Local-energy lower bounds in the ³S sector of charges −1, −1, +5 with masses 1, 1, 0.5

Particles 1, 2 and 3 have charges −1, −1, +5 and masses 1, 1, 0.5, and move in continuous space. The first two are identical, with spin ½. With ħ = 1,
H = p₁²/2 + p₂²/2 + p₃² − 5/r₁ − 5/r₂ + 1/r₁₂,
where r₁ and r₂ are measured from particle 3 and p₃ = −p₁ − p₂.
The ³S sector has L = 0, even parity and antisymmetry in the positions of 1 and 2. Its continuum starts at E∞ = −25/6, the 1s energy of the pair (1, 3), whose reduced mass is 1/3. Bound the bottom E₁ of its spectrum from below without knowing any higher level, with gaps relative to the binding energy B = E∞ − E₁.

Bounds and the final range are rounded outwards (lower ends down, upper ends up). Gaps come from the printed numbers.

Barta's inequality. Exchange symmetry forces a node on r₁ = r₂. Take φ = N exp(−S) with N = (r₂² − r₁²), which needn't be normalizable. Writing ψ = φf gives ⟨H⟩ = ∫ |φ|² Σᵢ|∇ᵢf|²/(2mᵢ) + ⟨Hφ/φ⟩, so E₁ is at least the infimum of the local energy Hφ/φ = V + Σᵢ(ΔᵢS − |∇ᵢS|² + 2∇ᵢS·∇ᵢN/N)/(2mᵢ), as the kinetic energy annihilates N. The poles of the potential V cancel if S's slope in each distance is exactly that pair's reduced mass times its attraction, divided by 1 plus the order of N's zero where that pair meets, here (1/3) × 5 and −0.5 × 1/2. That gives S₀ = (5/3)r₁ + (5/3)r₂ − 0.25r₁₂ and, with θᵢ the angle at particle i,
Hφ/φ = −403/48 + (5/12) cos θ₁ + (5/12) cos θ₂ − (50/9) cos θ₃ + (10 + (20/3) cos θ₃)/(r₁ + r₂),
whose last term is positive and vanishes far out. The rest is least on a straight line, since a stationary triangle would need all three cosines' coefficients to share a strict sign. With particle 1, 2 or 3 in the middle it is −2009/144, −2009/144 or −289/144, so E₁ ≥ −2009/144. Dropping the repulsion and p₃² gives −15.625, which is worse. From above, 142 Hylleraas terms give E₁ ≤ −5.01177, which sets the scale B ≈ 0.8451.

Cubic corrections. Take S = S₀ + P/(ℓ² + r₁² + r₂²) with ℓ = 5, where the cubic P leaves those slopes unchanged wherever two particles meet. Hφ/φ is concave in P, so the best P solves a convex problem. Its terms were dropped one at a time, always the one least missed on a sample of triangles. The table admits them in the reverse order, and gives the best bound so far:
term added | E₁ ≥ | gap/B
(r₁³ + r₂³) | −7.41 | 2.8
(r₁ + r₂)(r₁r₂ − r₁₂²) | −6.85 | 2.2
(r₁² + r₂²) | −5.931 | 1.1
r₁₂³ | −5.93 | 1.1
[r₁r₂(r₁ + r₂ − r₁₂) + r₁₂(r₁² + r₂²)/2] | −5.837 | 0.98
r₁₂² | −5.787 | 0.92
With all the terms, ℓ = 0.9 gives −6.76, ℓ = 2 gives −6.22 and ℓ = 10 gives −6.04.

Certificates. Clearing denominators turns Hφ/φ − E into a polynomial of degree 12, and its Bernstein coefficients are checked to be nonnegative on boxes of size and shape that cover all triangles, however large. With P's coefficients rounded, which can cost a little,
P = −1.6(r₁³ + r₂³) proves E₁ ≥ −7.42;
P = −4.5(r₁² + r₂²) − 0.82(r₁³ + r₂³) − 0.35(r₁ + r₂)(r₁r₂ − r₁₂²) proves E₁ ≥ −5.953. On a few triangles, the local energy of S₀ compares as follows with that for the last P, whose three parts use the unrounded slopes:
r₁, r₂, r₁₂ | Hφ/φ for S₀ | S's three slopes | V | terms linear in S | quadratic term | Hφ/φ
2, 4, 4 | −7.37 | 1.18, 0.483, 0.123 | −3.500 | 1.932 | −2.846 | −4.414
4, 6, 8 | −5.52 | 1.03, 0.470, 0.477 | −1.96 | 0.26 | −2.45 | −4.15
4, 20, 20 | −8.06 | 1.61, 0.397, 0.512 | −1.45 | 1.43 | −4.78 | −4.80
6, 8, 10 | −7.10 | 0.967, 0.553, 0.534 | −1.36 | 0.41 | −2.69 | −3.64
8, 10, 2 | −13.03 | 1.08, 0.857, −0.117 | −0.6250 | 0.9203 | −4.7366 | −4.4413
12, 16, 20 | −7.46 | 0.984, 0.544, 0.672 | −0.68 | 0.22 | −3.04 | −3.50

What holds the cubic bound down at ℓ = 5. The dual optimum (uncertified) is a distribution over the triangles where Hφ/φ is least, here with r₁ ≤ r₂. Each row merges nearby triangles and shows the heaviest:
weight | r₁, r₂, r₁₂
28% | 1.56, 1.58, 2.02
28% | 0.63, 2.07, 1.44 (flat)
23% | infinitely large, as ≈ 0 : 1.00 : 1.00 (flat)
21% | 4.6, 14.4, 18.8
< 1% | all others

Higher degrees. Take S = S₀ + P/(ℓ² + r₁² + r₂²)ⁿ, with P of degree 2n + 1 and ℓ from a coarse scan:
n | coefficients | ℓ | E₁ ≥ | gap/B | seconds
1 | 6 | 5 | −5.787 | 0.92 | 0.6
2 | 23 | 7 | −5.0591 | 0.056 | 4
3 | 55 | 5 | −5.0219 | 0.012 | 10
4 | 106 | 3 | −5.01318 | 0.0017 | 70
So −5.01318 ≤ E₁ ≤ −5.01177. The binding energy lies between 0.84510 and 0.84652.